Bazley against Temple for masses 3/2, 1 and 10 and charges −1, −1 and 10

In the 3D continuum (ħ = 1), three particles with masses 3/2, 1 and 10 and charges −1, −1 and 10 have
H = p₁²/3 + p₂²/2 + p₃²/20 + 1/r₁₂ − 10/r₁₃ − 10/r₂₃.
E is the bottom of the spectrum at zero total momentum.

Final and intermediate bounds are rounded outwards (lower ones down, upper ones up), with the masses around a fixed centre rounded up. Gaps come from the printed bounds.

1. Bazley's projection. Since p₃² = (p₁ + p₂)² = p₁²/3 − p₂²/2 + (3/2)((2/3)p₁ + p₂)², the kinetic energy is at least that of masses 10/7 and 1.06 around a fixed centre. Without 1/r₁₂ the ground state is exp(−100r₁₃/7 − 10.6r₂₃), at −500/7 − 53 = −871/7, and the next level is 159/4 higher. That alone gives E ≥ −124.429. The bare ground state has ⟨r₁₂⟩ = 3/(200/7) + 3/21.2 − (3·(100/7)² + 7·(100/7)·10.6 + 3·10.6²)/(2·(871/35)³) ≤ 0.1814, so by Cauchy–Schwarz 1/r₁₂ is at least 1/0.1814 times its projector. That lifts this one state and leaves the next level where it is.
E ≥ −871/7 + min(1/0.1814, 159/4) ≥ −118.916. It also shows that H's second level is at least −84.679.

2. Unscreened exponents. For ψ = exp(−13r₁₃ − 9.09r₂₃),
Hψ/ψ = −66137273/600000 − 1/(30r₁₃) − 0.001/r₂₃ + 1/r₁₂ − 11.817·cos θ, with θ the angle at 3.
1/r₁₃ has mean and standard deviation 13, and 1/r₂₃ has 9.09; cos θ has mean 0 and variance 1/3. These are independent. Particle 2's cloud has the potential 1/r − (9.09 + 1/r)e^(−18.18r), and ⟨1/r₁₂²⟩ = ∫k dk/((1 + k²/676)(1 + k²/330.5124))².
⟨1/r₁₂⟩ = 13·9.09·(13² + 3·13·9.09 + 9.09²)/22.09³ ≈ 6.64495
⟨1/r₁₂²⟩ = 2·118.17²·251.6281/86.3719² − 8·118.17⁴·ln(13/9.09)/86.3719³ ≈ 75.8315, so Var(1/r₁₂) ≈ 31.676
⟨1/(r₁₂r₁₃)⟩ = 13²·9.09·31.18/22.09² ≈ 98.1602, so their covariance is about 11.776
⟨1/(r₁₂r₂₃)⟩ = 9.09²·13·35.09/22.09² ≈ 77.2437, so their covariance is about 16.841
⟨cos θ/r₁₂⟩ = 118.17²/22.09³ ≈ 1.2955
H's mean is −66137273/600000 − (1/30)·13 − 0.001·9.09 + 6.64495, between −104.027 and −104.026, so E ≤ −104.026. Its variance, about ((1/30)·13)² + (0.001·9.09)² + 11.817²/3 + 31.676 − (1/15)·11.776 − 0.002·16.841 − 23.634·1.2955, is at most 46.98.
Temple's inequality, mean − variance/(second level − mean), gives E ≥ −104.027 − 46.98/(104.026 − 84.679) ≥ −106.456.

3. Screened exponents. For ψ = exp(−12.8r₁₃ − 8.7r₂₃),
Hψ/ψ = −626609/6000 − 14/(75r₁₃) − 0.43/r₂₃ + 1/r₁₂ − 11.136·cos θ.
1/r₁₃ has mean and standard deviation 12.8, and 1/r₂₃ has 8.7.
⟨1/r₁₂⟩ = 12.8·8.7·(12.8² + 3·12.8·8.7 + 8.7²)/21.5³ ≈ 6.42733
⟨1/r₁₂²⟩ = 2·111.36²·239.53/88.15² − 8·111.36⁴·ln(12.8/8.7)/88.15³ ≈ 71.0172, so Var(1/r₁₂) ≈ 29.707
⟨1/(r₁₂r₁₃)⟩ = 12.8²·8.7·30.2/21.5² ≈ 93.1256, so their covariance is about 10.856
⟨1/(r₁₂r₂₃)⟩ = 8.7²·12.8·34.3/21.5² ≈ 71.8895, so their covariance is about 15.972
⟨cos θ/r₁₂⟩ = 111.36²/21.5³ ≈ 1.2478
H's mean is −626609/6000 − (14/75)·12.8 − 0.43·8.7 + 6.42733, between −104.138 and −104.137, so E ≤ −104.137. Its variance, about ((14/75)·12.8)² + (0.43·8.7)² + 11.136²/3 + 29.707 − (28/75)·10.856 − 0.86·15.972 − 22.272·1.2478, is at most 45.17.
Temple's inequality gives E ≥ −104.138 − 45.17/(104.137 − 84.679) ≥ −106.460.

4. Retuned exponents, aimed at Temple's bound. For ψ = exp(−12.9r₁₃ − 8.9r₂₃),
Hψ/ψ = −107.356 − 0.11/r₁₃ − 0.21/r₂₃ + 1/r₁₂ − 11.481·cos θ.
1/r₁₃ has mean and standard deviation 12.9, and 1/r₂₃ has 8.9.
⟨1/r₁₂⟩ = 12.9·8.9·(12.9² + 3·12.9·8.9 + 8.9²)/21.8³ ≈ 6.53882
⟨1/r₁₂²⟩ = 2·114.81²·245.62/87.2² − 8·114.81⁴·ln(12.9/8.9)/87.2³ ≈ 73.4627, so Var(1/r₁₂) ≈ 30.707
⟨1/(r₁₂r₁₃)⟩ = 12.9²·8.9·30.7/21.8² ≈ 95.6742, so their covariance is about 11.323
⟨1/(r₁₂r₂₃)⟩ = 8.9²·12.9·34.7/21.8² ≈ 74.6081, so their covariance is about 16.413
⟨cos θ/r₁₂⟩ = 114.81²/21.8³ ≈ 1.2723
H's mean is −107.356 − 0.11·12.9 − 0.21·8.9 + 6.53882, between −104.106 and −104.105, so E ≤ −104.105. Its variance, about (0.11·12.9)² + (0.21·8.9)² + 11.481²/3 + 30.707 − 0.22·11.323 − 0.42·16.413 − 22.962·1.2723, is at most 41.56.
Temple's inequality gives E ≥ −104.106 − 41.56/(104.105 − 84.679) ≥ −106.246.

Result: −106.246 ≤ E ≤ −104.137. Relative to the trial state's total binding, 104.137, the gaps are 19.5% (no repulsion), 14.2% (Bazley), 2.2% (Temple, unscreened exponents), 2.2% (Temple, screened exponents) and 2.0% (Temple, retuned exponents). A large basis gives −104.295 (uncertified), 1.951 above the lower bound and 0.158 below the upper. By Eckart's inequality, the ground state's weight in exp(−12.8r₁₃ − 8.7r₂₃) is at least (104.137 − 84.679)/(106.246 − 84.679) ≥ 0.902.

Second case. Three particles with masses 3/2, 1 and 10 and charges −1/2, −1 and 10 have
H = p₁²/3 + p₂²/2 + p₃²/20 + 1/(2r₁₂) − 5/r₁₃ − 10/r₂₃.

1. Bazley's projection. Since p₃² = (p₁ + p₂)² = −p₁²/3 + p₂²/4 + (3/4)((4/3)p₁ + p₂)², the kinetic energy is at least that of masses 1.58 and 0.976 around a fixed centre. Without 1/(2r₁₂) the ground state is exp(−7.9r₁₃ − 9.76r₂₃), at −79/4 − 48.8 = −68.55, and the next level is 237/16 higher. That alone gives E ≥ −68.55. The bare ground state has ⟨r₁₂⟩ = 3/15.8 + 3/19.52 − (3·7.9² + 7·7.9·9.76 + 3·9.76²)/(2·17.66³) ≤ 0.2517, so by Cauchy–Schwarz 1/(2r₁₂) is at least (1/2)/0.2517 times its projector.
E ≥ −68.55 + min((1/2)/0.2517, 237/16) ≥ −66.564. It also shows that H's second level is at least −53.738.

2. Unscreened exponents. For ψ = exp(−6.52r₁₃ − 9.09r₂₃),
Hψ/ψ = −7408933/120000 − 1/(750r₁₃) − 0.001/r₂₃ + 1/(2r₁₂) − 5.92668·cos θ, with θ the angle at 3.
1/r₁₃ has mean and standard deviation 6.52, and 1/r₂₃ has 9.09; cos θ has mean 0 and variance 1/3. These are independent. Particle 2's cloud has the potential 1/r − (9.09 + 1/r)e^(−18.18r), and ⟨1/r₁₂²⟩ = ∫k dk/((1 + k²/170.0416)(1 + k²/330.5124))².
⟨1/r₁₂⟩ = 6.52·9.09·(6.52² + 3·6.52·9.09 + 9.09²)/15.61³ ≈ 4.720172
⟨1/r₁₂²⟩ = 2·59.2668²·125.1385/40.1177² − 8·59.2668⁴·ln(9.09/6.52)/40.1177³ ≈ 38.23102, so Var(1/r₁₂) ≈ 15.951
⟨1/(r₁₂r₁₃)⟩ = 6.52²·9.09·24.7/15.61² ≈ 39.16970, so their covariance is about 8.3942
⟨1/(r₁₂r₂₃)⟩ = 9.09²·6.52·22.13/15.61² ≈ 48.92727, so their covariance is about 6.0209
⟨cos θ/r₁₂⟩ = 59.2668²/15.61³ ≈ 0.92345
H's mean is −7408933/120000 − (1/750)·6.52 − 0.001·9.09 + (1/2)·4.720172, between −59.399 and −59.398, so E ≤ −59.398. Its variance, about ((1/750)·6.52)² + (0.001·9.09)² + 5.92668²/3 + (1/4)·15.951 − (1/750)·8.3942 − 0.001·6.0209 − 5.92668·0.92345, is at most 10.21.
Temple's inequality, mean − variance/(second level − mean), gives E ≥ −59.399 − 10.21/(59.398 − 53.738) ≥ −61.203.

3. Retuned exponents, aimed at Temple's bound. For ψ = exp(−6.34r₁₃ − 9.05r₂₃),
Hψ/ψ = −36272813/600000 − 209/(1500r₁₃) − 0.045/r₂₃ + 1/(2r₁₂) − 5.7377·cos θ.
1/r₁₃ has mean and standard deviation 6.34, and 1/r₂₃ has 9.05.
⟨1/r₁₂⟩ = 6.34·9.05·(6.34² + 3·6.34·9.05 + 9.05²)/15.39³ ≈ 4.63135
⟨1/r₁₂²⟩ = 2·57.377²·122.0981/41.7069² − 8·57.377⁴·ln(9.05/6.34)/41.7069³ ≈ 36.8344, so Var(1/r₁₂) ≈ 15.385
⟨1/(r₁₂r₁₃)⟩ = 6.34²·9.05·24.44/15.39² ≈ 37.5363, so their covariance is about 8.1735
⟨1/(r₁₂r₂₃)⟩ = 9.05²·6.34·21.73/15.39² ≈ 47.6397, so their covariance is about 5.7260
⟨cos θ/r₁₂⟩ = 57.377²/15.39³ ≈ 0.90315
H's mean is −36272813/600000 − (209/1500)·6.34 − 0.045·9.05 + (1/2)·4.63135, between −59.430 and −59.429, so E ≤ −59.429. Its variance, about ((209/1500)·6.34)² + (0.045·9.05)² + 5.7377²/3 + (1/4)·15.385 − (209/1500)·8.1735 − 0.045·5.7260 − 5.7377·0.90315, is at most 9.188.
Temple's inequality gives E ≥ −59.430 − 9.188/(59.429 − 53.738) ≥ −61.045.

Result: −61.045 ≤ E ≤ −59.429. Relative to the trial state's total binding, 59.429, the gaps are 15.3% (no repulsion), 12.0% (Bazley), 3.0% (Temple, unscreened exponents) and 2.7% (Temple, retuned exponents). A large basis gives −59.514 (uncertified). By Eckart's inequality, the ground state's weight in exp(−6.34r₁₃ − 9.05r₂₃) is at least (59.429 − 53.738)/(61.045 − 53.738) ≥ 0.77.